The Neumann gap of a polyomino of 17 squares

· · A B C D
E F G H I ·
· J K L M ·
N O · P Q ·

With ∂ψ/∂n = 0 on the boundary of these 17 unit squares, the continuum −∇² has λ₁ = 0. Bound λ₂. How good are the upper bounds from its area and moments?

Bounds are rounded outwards (lower ones down, upper ones up). Widths and ratios come from the printed bounds.

Let m be the mean of ψ on a square. Over adjacent pairs, Σ(m − m′)² ≤ ∫|∇ψ|², and the variance within the squares is at most ∫|∇ψ|²/π². Adding the variances between and within them gives 1/λ₂ ≤ 1/a + 1/π², where a is the gap of the squares' graph Laplacian.

Dropping BH, CI, JK, KL, LM and PQ leaves a tree. Join every pair of squares by its path. By Cauchy–Schwarz, 17/a is at most the largest total length of the paths through one link.

link | smaller side | sizes | each side's summed distances to it | total length
GH | HILMPQ | 6, 11 | 9, 23 | 6×11 + 11×9 + 6×23 = 303
FG | EFJNO | 5, 12 | 7, 26 | 5×12 + 12×7 + 5×26 = 274
AG | ABCD | 4, 13 | 6, 28 | 4×13 + 13×6 + 4×28 = 242
AB | BCD | 3, 14 | 3, 41 | 3×14 + 14×3 + 3×41 = 207
FJ | JNO | 3, 14 | 3, 39 | 3×14 + 14×3 + 3×39 = 201
HI | IMQ | 3, 14 | 3, 37 | 3×14 + 14×3 + 3×37 = 195
BC | CD | 2, 15 | 1, 55 | 2×15 + 15×1 + 2×55 = 155
JO | NO | 2, 15 | 1, 53 | 2×15 + 15×1 + 2×53 = 151
IM | MQ | 2, 15 | 1, 51 | 2×15 + 15×1 + 2×51 = 147
HL | LP | 2, 15 | 1, 40 | 2×15 + 15×1 + 2×40 = 125
CD | D | 1, 16 | 0, 70 | 16 + 70 = 86
NO | N | 1, 16 | 0, 68 | 16 + 68 = 84
MQ | Q | 1, 16 | 0, 66 | 16 + 66 = 82
LP | P | 1, 16 | 0, 55 | 16 + 55 = 71
EF | E | 1, 16 | 0, 44 | 16 + 44 = 60
GK | K | 1, 16 | 0, 37 | 16 + 37 = 53

So a ≥ 17/303 and λ₂ ≥ 0.0557. The full Laplacian has the diagonal (2, 3, 3, 1, 1, 3, 4, 4, 3, 3, 3, 4, 3, 1, 2, 2, 2). With 0.212 taken off it, the pivots are 1.79, 2.23, 2.34, 0.361, 0.788, 1.52, 2.37, 2.38, 0.815, 1.77, 0.597, −3.80, 6.45, 0.788, 0.282, 1.42, 0.018. Only L's is negative, so a > 0.212 and λ₂ ≥ 0.207. From above, try a bilinear ψ with these corner values:

  ·   ·  −2  −4  −8 −12 −14
 12  10   2  −3  −8 −11 −14
 12  10   6  −1  −7  −9   ·
 21  17  11  −2  −7  −8   ·
 21  19  18  −6  −7  −8   ·

Summed from A to Q, ∫|∇ψ|² = (120 + 124 + 76 + 40 + 24 + 256 + 274 + 196 + 52 + 370 + 660 + 184 + 16 + 64 + 220 + 94 + 6)/6 = 1388/3, ∫ψ² = (168 + 1252 + 3460 + 5872 + 4368 + 1888 + 172 + 910 + 2782 + 4540 + 762 + 742 + 2170 + 13720 + 9610 + 1132 + 2028)/36 = 13894/9 and ∫ψ = 3/4. Without its mean, ψ gives λ₂ ≤ 0.300. On triangles of diameter h, Crouzeix–Raviart elements with Liu's correction, and conforming linear ones, give these lower and upper bounds:

h | edges | lower | upper | width/upper | time
1 | 114 | 0.239 | 0.302 | 21% | 20 ms
1/2 | 432 | 0.255 | 0.280 | 8.9% | 20 ms
1/4 | 1680 | 0.2618 | 0.2715 | 3.6% | 50 ms
1/8 | 6624 | 0.2646 | 0.2684 | 1.4% | 0.4 s (also bounding λ₃ to λ₆)

From the picture's lower left corner, the centroid is (101/34, 69/34), the variances of x and y are 7681/3468 and 4417/3468, and their covariance is 132/289. So 3x + y, less its mean, gives λ₂ ≤ 0.418, which is 1.6 times the table's 0.2684. The disc of equal area (Szegő–Weinberger) gives 1.8412²π/17 ≤ 0.627, or 2.3 times.